Which solvable potential comes closest to the Deutsch potential?

In the continuum in three dimensions, H = −½∇² + V(r) in atomic units, with V(r) = −(1 − e^(−0.25r))/r. With n radial nodes, bound the levels (n = 0, ℓ = 1), (n = 0, ℓ = 2), (n = 1, ℓ = 1) and (n = 2, ℓ = 0) by pointwise comparison with solvable potentials. Errors, in brackets, are relative to the binding energy.

Bounds are rounded outwards (lower ones down, upper ones up). Errors and the gap come from the printed numbers.

Let U be V plus the centrifugal term. If U − W ≥ c everywhere, min–max puts each level above c plus W's level, and U − W ≤ c puts it below. Each c is proved in interval arithmetic, for rounded parameters. Only some of the forms tried are listed. On each side the last is the best, leaving aside any that barely improves on a simpler one. Errors are measured from the middle of the node count's interval.

For n = 0, ℓ = 1, U = −(1 − e^(−0.25r))/r + 1/r², and a validated node count gives −0.070243 < E < −0.070242.
- The Coulomb form, W = ½[s(s − 1)/r² − b/r], has the level ½[−b²/(2n + 2s)²]. With s = 2 and b = 1.09: W = 1/r² − 0.545/r and U − W ≥ −0.04025, tightest at r ≈ 7.3. Adding ½[−(1.09/4)²] ≈ −0.03713 gives E ≥ −0.0774 (10%).
- The Pöschl–Teller form, W = ½[α²s(s − 1)/sinh²(αr) − α²b(b + 1) sech²(αr)], has the level ½[−α²(b − s − 2n)²] if b > s + 2n. With α = 0.11, s = 1.77 and b = 3.69: W = 0.008245545/sinh²(0.11r) − 0.104701905 sech²(0.11r) and U − W ≥ −0.04901, tightest at r ≈ 4.6 and 11. Adding ½[−(0.11·1.92)²] ≈ −0.02230 gives E ≥ −0.0714 (1.6%).
- From below, the search found no gain from moving s away from 2 in the Coulomb form.
- Pöschl–Teller, with α = 0.076, s = 2 and b = 6.74: W = 0.005776/sinh²(0.076r) − 0.1506600288 sech²(0.076r) and U − W ≤ 0.00008, tightest at r ≈ 8.4 and ∞. Adding ½[−(0.076·4.74)²] ≈ −0.06489 gives E ≤ −0.0648 (7.7%).
- Kratzer, with s = 3.07 and b = 2.32: W = 3.17745/r² − 1.16/r and U − W ≤ 0.0034, tightest at r ≈ 6.2. Adding ½[−(2.32/6.14)²] ≈ −0.07139 gives E ≤ −0.0679 (3.3%).
- The trigonometric Rosen–Morse form, W = ½[s(s − 1)α²/sin²(αr) − bα cot(αr)], has the level ½[−b²/(2n + 2s)² + α²(n + s)²] inside a wall at π/α. With α = 0.07, s = 2.61 and b = 1.54: W = 0.010295145/sin²(0.07r) − 0.0539 cot(0.07r) and U − W ≤ −0.042475, tightest at r ≈ 4.6 and 12. Adding ½[0.1827² − (1.54/5.22)²] ≈ −0.026829 gives E ≤ −0.06930 (1.3%).
The gap is 3.0%. This is how far the two best curves lie from U:
r | 3.3 | 5.5 | 8.7 | 13 | 18
probability inside r | 2% | 15% | 50% | 87% | 98%
Pöschl–Teller, below | 0.00274 | 0.00035 | 0.00056 | 0.00032 | 0.00419
trigonometric Rosen–Morse, above | 0.00316 | 0.00029 | 0.00037 | 0.00016 | 0.00342

For n = 0, ℓ = 2, U = −(1 − e^(−0.25r))/r + 3/r², and a validated node count gives −0.045110 < E < −0.045109.
- Coulomb, with s = 3 and b = 1.57: W = 3/r² − 0.785/r and U − W ≥ −0.0138, tightest at r ≈ 12. Adding ½[−(1.57/6)²] ≈ −0.03423 gives E ≥ −0.0481 (6.6%).
- Pöschl–Teller, with α = 0.081, s = 2.54 and b = 4.5: W = 0.0128320038/sinh²(0.081r) − 0.081192375 sech²(0.081r) and U − W ≥ −0.033081, tightest at r ≈ 7.8 and 16. Adding ½[−(0.081·1.96)²] ≈ −0.012602 gives E ≥ −0.04569 (1.3%).
- The oscillator form, W = ½[s(s − 1)/r² + b²r²], has the level ½[b(4n + 2s + 1)]. With s = 3 and b = 0.0176: W = 3/r² + 0.00015488r² and U − W ≤ −0.09962, tightest at r ≈ 14. Adding ½[0.0176·7] ≈ 0.06160 gives E ≤ −0.0380 (16%).
- Pöschl–Teller, with α = 0.057, s = 3 and b = 8.03: W = 0.009747/sinh²(0.057r) − 0.11779395705 sech²(0.057r) and U − W ≤ 0.00011, tightest at r ≈ 13 and ∞. Adding ½[−(0.057·5.03)²] ≈ −0.04110 gives E ≤ −0.0409 (9.3%).
- Kratzer, with s = 3.86 and b = 2.44: W = 5.5198/r² − 1.22/r and U − W ≤ 0.005063, tightest at r ≈ 8.4 and 18. Adding ½[−(2.44/7.72)²] ≈ −0.049948 gives E ≤ −0.04488 (0.51%).

For n = 1, ℓ = 1, U = −(1 − e^(−0.25r))/r + 1/r², and a validated node count gives −0.038697 < E < −0.038696.
- Coulomb, with s = 2 and b = 1.56: W = 1/r² − 0.78/r and U − W ≥ −0.01423, tightest at r ≈ 11. Adding ½[−(1.56/6)²] ≈ −0.03380 gives E ≥ −0.0481 (24%).
- Pöschl–Teller, with α = 0.083, s = 1.66 and b = 5.09: W = 0.0037737942/sinh²(0.083r) − 0.10677295545 sech²(0.083r) and U − W ≥ −0.03338, tightest at r ≈ 4.6 and 20. Adding ½[−(0.083·1.43)²] ≈ −0.00704 gives E ≥ −0.0405 (4.7%).
- Pöschl–Teller, with α = 0.046, s = 2 and b = 9.24: W = 0.002116/sinh²(0.046r) − 0.1001054208 sech²(0.046r) and U − W ≤ 0.00007, tightest at r ≈ 16 and ∞. Adding ½[−(0.046·5.24)²] ≈ −0.02905 gives E ≤ −0.0289 (25%).
- Kratzer, with s = 3.06 and b = 2.3: W = 3.1518/r² − 1.15/r and U − W ≤ 0.00265, tightest at r ≈ 27. Adding ½[−(2.3/8.12)²] ≈ −0.04012 gives E ≤ −0.0374 (3.4%).
- Trigonometric Rosen–Morse, with α = 0.028, s = 2.83 and b = 1.98: W = 0.0020301288/sin²(0.028r) − 0.02772 cot(0.028r) and U − W ≤ −0.010118, tightest at r ≈ 21. Adding ½[0.10724² − (1.98/7.66)²] ≈ −0.027657 gives E ≤ −0.03777 (2.4%).

For n = 2, ℓ = 0, U = −(1 − e^(−0.25r))/r, and a validated node count gives −0.03214 < E < −0.03213.
- Coulomb, with s = 1 and b = 1.57: W = −0.785/r and U − W ≥ −0.0138, tightest at r ≈ 12. Adding ½[−(1.57/6)²] ≈ −0.03423 gives E ≥ −0.0481 (50%).
- Pöschl–Teller, with α = 0.087, s = 0.82 and b = 5.82: W = −0.0005585922/sinh²(0.087r) − 0.1502158878 sech²(0.087r) and U − W ≥ −0.03273, tightest at r ≈ 2.0 and 23. Adding ½[−(0.087·1)²] ≈ −0.00378 gives E ≥ −0.0366 (14%).
- Pöschl–Teller, with α = 0.035, s = 1 and b = 10.8: W = −0.078057 sech²(0.035r) and U − W ≤ 0.00013, tightest at r ≈ 22 and ∞. Adding ½[−(0.035·5.8)²] ≈ −0.02060 gives E ≤ −0.0204 (37%).
- Kratzer, with s = 2.52 and b = 2.2: W = 1.9152/r² − 1.1/r and U − W ≤ 0.00131, tightest at r ≈ 38. Adding ½[−(2.2/9.04)²] ≈ −0.02961 gives E ≤ −0.0283 (12%).
- Trigonometric Rosen–Morse, with α = 0.031, s = 2.05 and b = 1.68: W = 0.00103427625/sin²(0.031r) − 0.02604 cot(0.031r) and U − W ≤ −0.01538, tightest at r ≈ 3.4 and 27. Adding ½[0.12555² − (1.68/8.1)²] ≈ −0.01363 gives E ≤ −0.0290 (9.8%).

By these comparisons, the step from (n = 0, ℓ = 2) up to (n = 1, ℓ = 1) is between 0.0043 and 0.0080, which proves their order.